A lower bound worked in full for PCS with C–S at 3.2 Å, (5e, 4o)

The model geometry is linear, with these bond lengths in Å: C–P 1.62; C–S 1.58. From there C–S is set to 3.2 Å, the pieces moving rigidly. H is the Coulomb Hamiltonian of 5 electrons in the 4 natural orbitals of a ²B₂ CASSCF/def2-SVP solution, with 16 inner orbitals (10 a₁, 3 b₁, 3 b₂) kept full.

Orbitals (C2v labels; main atomic weights):
1 (b₁): mixed π; S 3p 71%, P 3p 16%
2 (a₁): σ(C–S); S 3p 50%, C 2p 36%
3 (b₂): S 3pπ
4 (a₁): σ*(C–S); S 3p 50%, C 2p 32%

With E_pq = Σ_σ a†_pσ a_qσ, and leaving out the constant energy of the nuclei and inner orbitals, H = Σ h_pq E_pq + ½ Σ (pq|rs)(E_pq E_rs − δ_qr E_ps). The integrals below, rounded to whole millihartrees (mEh), define this finite model, whose lower bounds say nothing about the continuum. Those not related to them by permutation symmetry are zero.
h₁₁ = −1603, h₂₂ = −1577, h₃₃ = −1711, h₄₄ = −1536, h₂₄ = 175
(11|11) = 327, (22|22) = 361, (33|33) = 484, (44|44) = 375, (11|22) = 282, (11|33) = 340, (11|44) = 292, (22|33) = 296, (22|44) = 366, (33|44) = 310
(12|12) = 11, (13|13) = 19, (14|14) = 13, (23|23) = 13, (24|24) = 173, (34|34) = 15
(11|24) = −54, (12|14) = −7, (22|24) = 32, (23|34) = −13, (24|33) = −127, (24|44) = 24

Enclose its lowest doublet energy E by a trial state and a certificate short enough to check.

Energy bounds are rounded outwards (lower ones down, upper ones up), and floors on eigenvalues and the certificate's constant are rounded down. Gaps come from the printed energies.

The determinant Φ with occupations |2210⟩ has E₀ = 2h₁₁ + 2h₂₂ + h₃₃ + (11|11) + (22|22) + 4(11|22) + 2(11|33) + 2(22|33) − 2(12|12) − (13|13) − (23|23) = −5037. These orthogonal functions have its spin:
E₄₂²Φ/2, with coupling to Φ (24|24) = 173, lies −2h₂₂ + 2h₄₄ − (22|22) + (44|44) − 4(11|22) + 4(11|44) − 2(22|33) + 2(33|44) + 2(12|12) − 2(14|14) + (23|23) − (34|34) = 158 above it
E₃₂E₄₃Φ, with squared norm 2 and coupling to Φ −h₂₄ − 2(11|24) + (12|14) − (22|24) + 2(23|34) − (24|33) = −5
On Φ and these, H − E₀ has the lower triangle [0; 173, 158; −5, 42, 20]. The coefficients 1, −0.66, 0.13 give E ≤ −5037 − 167.7044/1.4694 ≤ −5151.13. Full CI, which is numerically exact, gives E ≤ −5157.508, so the correlation energy E₀ − E is 120.508 mEh.

On 5 electrons, H is a sum over pairs of K = (h + h′)/4 + v, where h and h′ act on the pair's two electrons and v is their repulsion. A doublet has on average 4 singlet and 6 triplet pairs. Each costs at least K's lowest eigenvalue for its spin (the D condition). The normalized pair 11 has 2×(−1603)/4 + 327 = −474.5, and 12 has (−1603 − 1577)/4 + 282 ± 11. Here are K's blocks, as rounded lower triangles, each with a floor on its eigenvalues that was proved by exact elimination.
Singlet 11, 22, 24, 33, 44: [−474.5; 11.0, −427.5; −9.9, 107.1, −239.3; 19.0, 13.0, −18.4, −371.5; 13.0, 173.0, 95.8, 15.0, −393.0] ≥ −585.0
Singlet 12, 14: [−502.0; −17.3, −479.8] ≥ −511.5
Singlet 13: −469.5
Singlet 23, 34: [−513.0; −96.3, −486.8] ≥ −597.1
Triplet 12, 14: [−524.0; −3.3, −505.8] ≥ −524.6
Triplet 13: −507.5
Triplet 23, 34: [−539.0; 70.3, −516.8] ≥ −599.1
Triplet 24: at least −585.3
So E ≥ −4×597.1 − 6×599.1 = −5983.0, a gap of 685% of the correlation energy.

Holes give the Q condition. The full shell has the Fock elements F₁₁ = −1603 + 327 + 2×282 − 11 + 2×340 − 19 + 2×292 − 13 = 509, F₂₂ = −1577 + 361 + 2×282 − 11 + 2×296 − 13 + 2×366 − 173 = 475, F₃₃ = −1711 + 484 + 2×340 − 19 + 2×296 − 13 + 2×310 − 15 = 618, F₄₄ = −1536 + 375 + 2×292 − 13 + 2×366 − 173 + 2×310 − 15 = 574 and F₂₄ = −111, and the energy tr(h + F) = −4251. Its 3 holes have −F for h and the same repulsion, and form 1.5 singlet and 1.5 triplet pairs.
Singlet 11, 22, 24, 33, 44: [−182.0; 11.0, −114.0; −9.9, 123.7, 14.5; 19.0, 13.0, −18.4, −134.0; 13.0, 173.0, 112.4, 15.0, −199.0] ≥ −335.5
Singlet 12, 14: [−199.0; −5.5, −236.5] ≥ −237.3
Singlet 13: −204.5
Singlet 23, 34: [−237.5; −84.5, −271.0] ≥ −340.4
Triplet 12, 14: [−221.0; 8.5, −262.5] ≥ −264.2
Triplet 13: −242.5
Triplet 23, 34: [−263.5; 58.5, −301.0] ≥ −343.7
Triplet 24: −331.5
So E ≥ −4251 − 1.5×340.4 − 1.5×343.7 ≥ −5277.2, a gap of 99.3%.

Subtracting squares first does better. Let γ_pq = ⟨E_pq⟩ and Γ_pq,rs = Σ_στ ⟨a†_pσ a†_qτ a_sτ a_rσ⟩ = Γ_qp,sr = Γ_rs,pq in a real state, so that ⟨H⟩ = Σ h_pq γ_pq + ½ Σ (pr|qs) Γ_pq,rs. ‖B‖² is ⟨B†B⟩ summed over any spin components, and P†_pq = a†_p↑a†_q↓ + a†_q↑a†_p↓ (one term if p = q).
s₁ = ‖P†₂₄ + 0.91P†₂₂ + 0.61P†₄₄‖² = 3.2002 − 1.8281γ₂₂ − 1.3721γ₄₄ − 3.04γ₂₄ + 0.41405Γ₂₂,₂₂ + Γ₂₄,₂₄ + Γ₂₄,₄₂ + 0.18605Γ₄₄,₄₄ + 1.82Γ₂₂,₂₄ + 0.5551Γ₂₂,₄₄ + 1.22Γ₂₄,₄₄
s₂ = ‖0.95E₂₄ − 0.9E₃₃ + 0.59E₄₂ + 1‖² = 1 + 0.3481γ₂₂ − 0.99γ₃₃ + 0.9025γ₄₄ + 3.08γ₂₄ + 1.2506Γ₂₄,₄₂ + 0.81Γ₃₃,₃₃ + 1.121Γ₂₂,₄₄ − 2.772Γ₂₃,₄₃
s₃ = ‖P†₂₂ + 0.9P†₄₄ + 0.82P†₃₃ + 0.47P†₁₁‖² = 2.7033 − 0.2209γ₁₁ − γ₂₂ − 0.6724γ₃₃ − 0.81γ₄₄ + 0.11045Γ₁₁,₁₁ + 0.5Γ₂₂,₂₂ + 0.3362Γ₃₃,₃₃ + 0.405Γ₄₄,₄₄ + 0.47Γ₁₁,₂₂ + 0.3854Γ₁₁,₃₃ + 0.423Γ₁₁,₄₄ + 0.82Γ₂₂,₃₃ + 0.9Γ₂₂,₄₄ + 0.738Γ₃₃,₄₄
s₄ = ‖P†₂₄ − 0.74P†₂₂ − 0.54P†₄₄‖² = 2.8392 − 1.5476γ₂₂ − 1.2916γ₄₄ + 2.56γ₂₄ + 0.2738Γ₂₂,₂₂ + Γ₂₄,₂₄ + Γ₂₄,₄₂ + 0.1458Γ₄₄,₄₄ − 1.48Γ₂₂,₂₄ + 0.3996Γ₂₂,₄₄ − 1.08Γ₂₄,₄₄
s₅ = ‖P†₁₃‖² = 2 − γ₁₁ − γ₃₃ + Γ₁₃,₁₃ + Γ₁₃,₃₁
s₆ = ‖P†₁₄ − 0.87P†₁₂‖² = 3.5138 − 1.7569γ₁₁ − 0.7569γ₂₂ − γ₄₄ + 1.74γ₂₄ + 0.7569Γ₁₂,₁₂ + 0.7569Γ₁₂,₂₁ + Γ₁₄,₁₄ + Γ₁₄,₄₁ − 1.74Γ₁₂,₁₄ − 1.74Γ₁₂,₄₁
s₇ = ‖P†₃₃ − 0.58P†₂₂ − 0.34P†₄₄ + 0.14P†₁₁‖² = 1.4716 − 0.0196γ₁₁ − 0.3364γ₂₂ − γ₃₃ − 0.1156γ₄₄ + 0.0098Γ₁₁,₁₁ + 0.1682Γ₂₂,₂₂ + 0.5Γ₃₃,₃₃ + 0.0578Γ₄₄,₄₄ − 0.0812Γ₁₁,₂₂ + 0.14Γ₁₁,₃₃ − 0.0476Γ₁₁,₄₄ − 0.58Γ₂₂,₃₃ + 0.1972Γ₂₂,₄₄ − 0.34Γ₃₃,₄₄
s₈ = ‖E₂₄ + 0.75E₃₃ + 0.62E₄₂ − 0.64‖² = 0.4096 + 0.3844γ₂₂ − 0.3975γ₃₃ + γ₄₄ − 2.0736γ₂₄ + 1.3844Γ₂₄,₄₂ + 0.5625Γ₃₃,₃₃ + 1.24Γ₂₂,₄₄ + 2.43Γ₂₃,₄₃
s₉ = ‖P†₁₂ + 0.87P†₁₄‖² = 3.5138 − 1.7569γ₁₁ − γ₂₂ − 0.7569γ₄₄ − 1.74γ₂₄ + Γ₁₂,₁₂ + Γ₁₂,₂₁ + 0.7569Γ₁₄,₁₄ + 0.7569Γ₁₄,₄₁ + 1.74Γ₁₂,₁₄ + 1.74Γ₁₂,₄₁
s₁₀ = ‖P†₁₁ − 0.38P†₂₂ − 0.29P†₃₃ + 0.17P†₄₄‖² = 1.2574 − γ₁₁ − 0.1444γ₂₂ − 0.0841γ₃₃ − 0.0289γ₄₄ + 0.5Γ₁₁,₁₁ + 0.0722Γ₂₂,₂₂ + 0.04205Γ₃₃,₃₃ + 0.01445Γ₄₄,₄₄ − 0.38Γ₁₁,₂₂ − 0.29Γ₁₁,₃₃ + 0.17Γ₁₁,₄₄ + 0.1102Γ₂₂,₃₃ − 0.0646Γ₂₂,₄₄ − 0.0493Γ₃₃,₄₄

In ⟨H⟩ − 71.5s₁ − 51s₂ − 31s₃ − 10s₄ − 17.1s₅ − 9.8s₆ − 17s₇ − 3s₈ − 1.8s₉ − 3s₁₀, these coefficients change:
constant: −3.2002×71.5 − 51 − 2.7033×31 − 2.8392×10 − 2×17.1 − 3.5138×9.8 − 1.4716×17 − 0.4096×3 − 3.5138×1.8 − 1.2574×3 ≥ −496.99
γ₁₁: −1603 + 0.2209×31 + 17.1 + 1.7569×9.8 + 0.0196×17 + 1.7569×1.8 + 3 ≈ −1555.34
γ₂₂: −1577 + 1.8281×71.5 − 0.3481×51 + 31 + 1.5476×10 + 0.7569×9.8 + 0.3364×17 − 0.3844×3 + 1.8 + 0.1444×3 ≈ −1403.35
γ₃₃: −1711 + 0.99×51 + 0.6724×31 + 17.1 + 17 + 0.3975×3 + 0.0841×3 ≈ −1604.12
γ₄₄: −1536 + 1.3721×71.5 − 0.9025×51 + 0.81×31 + 1.2916×10 + 9.8 + 0.1156×17 − 3 + 0.7569×1.8 + 0.0289×3 ≈ −1435.68
γ₂₄: 350 + 3.04×71.5 − 3.08×51 − 2.56×10 − 1.74×9.8 + 2.0736×3 + 1.74×1.8 ≈ 376.98
Γ₁₁,₁₁: 163.5 − 0.11045×31 − 0.0098×17 − 0.5×3 ≈ 158.41
Γ₁₂,₁₂: 282 − 0.7569×9.8 − 1.8 ≈ 272.78
Γ₁₂,₂₁: 11 − 0.7569×9.8 − 1.8 ≈ 1.78
Γ₁₃,₁₃: 340 − 17.1 = 322.9
Γ₁₃,₃₁: 19 − 17.1 = 1.9
Γ₁₄,₁₄: 292 − 9.8 − 0.7569×1.8 ≈ 280.84
Γ₁₄,₄₁: 13 − 9.8 − 0.7569×1.8 ≈ 1.84
Γ₂₂,₂₂: 180.5 − 0.41405×71.5 − 0.5×31 − 0.2738×10 − 0.1682×17 − 0.0722×3 ≈ 129.58
Γ₂₄,₂₄: 366 − 71.5 − 10 = 284.5
Γ₂₄,₄₂: 173 − 71.5 − 1.2506×51 − 10 − 1.3844×3 ≈ 23.57
Γ₃₃,₃₃: 242 − 0.81×51 − 0.3362×31 − 0.5×17 − 0.5625×3 − 0.04205×3 ≈ 179.95
Γ₄₄,₄₄: 187.5 − 0.18605×71.5 − 0.405×31 − 0.1458×10 − 0.0578×17 − 0.01445×3 ≈ 159.16
Γ₁₁,₂₂: 11 − 0.47×31 + 0.0812×17 + 0.38×3 ≈ −1.05
Γ₁₁,₃₃: 19 − 0.3854×31 − 0.14×17 + 0.29×3 ≈ 5.54
Γ₁₁,₄₄: 13 − 0.423×31 + 0.0476×17 − 0.17×3 ≈ 0.19
Γ₁₂,₁₄: −108 + 1.74×9.8 − 1.74×1.8 = −94.08
Γ₁₂,₄₁: −14 + 1.74×9.8 − 1.74×1.8 = −0.08
Γ₂₂,₂₄: 64 − 1.82×71.5 + 1.48×10 = −51.33
Γ₂₂,₃₃: 13 − 0.82×31 + 0.58×17 − 0.1102×3 ≈ −2.89
Γ₂₂,₄₄: 173 − 0.5551×71.5 − 1.121×51 − 0.9×31 − 0.3996×10 − 0.1972×17 − 1.24×3 + 0.0646×3 ≈ 37.36
Γ₂₃,₄₃: −254 + 2.772×51 − 2.43×3 ≈ −119.92
Γ₂₄,₄₄: 48 − 1.22×71.5 + 1.08×10 = −28.43
Γ₃₃,₄₄: 15 − 0.738×31 + 0.34×17 + 0.0493×3 ≈ −1.95
Sharing each, unrounded, among its equal moments gives new integrals, and a new K.
Singlet 11, 22, 24, 33, 44: [−460.85; −1.05, −442.51; −9.90, 30.35, −401.69; 5.54, −2.89, −18.38, −442.15; 0.19, 37.36, 46.54, −1.95, −399.52] ≥ −464.48
Singlet 12, 14: [−465.11; 0.04, −465.08] ≥ −465.14
Singlet 13: at least −465.07
Singlet 23, 34: [−442.87; −25.84, −434.95] ≥ −465.06
Triplet 12, 14: [−468.67; 0.12, −468.76] ≥ −468.85
Triplet 13: at least −468.87
Triplet 23, 34: [−468.87; −0.16, −464.95] ≥ −468.88
Triplet 24: at least −448.83
So E ≥ −496.99 − 4×465.14 − 6×468.88 = −5170.83, a gap of 11%, and with the short trial state −5170.83 ≤ E ≤ −5151.13.

What each square buys, with the weights optimized afresh each time:
square | E ≥ with those up to it | E ≥ with all but it
s₁ | −5451 | −5458
s₂ | −5254.0 | −5356.4
s₃ | −5224.7 | −5193.7
s₄ | −5207.0 | −5186.4
s₅ | −5193.5 | −5185.2
s₆ | −5188.0 | −5185.4
s₇ | −5179.9 | −5183.3
s₈ | −5173.3 | −5177.0
s₉ | −5170.9 | −5171.3
s₁₀ | −5168.5 | −5170.9

A semidefinite program over all squares of aa, a†a† and a†a (DQG) certifies −5160.04 (a gap of 2.1%, in 0.04 s). Adding T1 and T2′, the sums of two squares of cubic operators whose three-electron terms cancel, gives −5157.509 (exact but for rounding).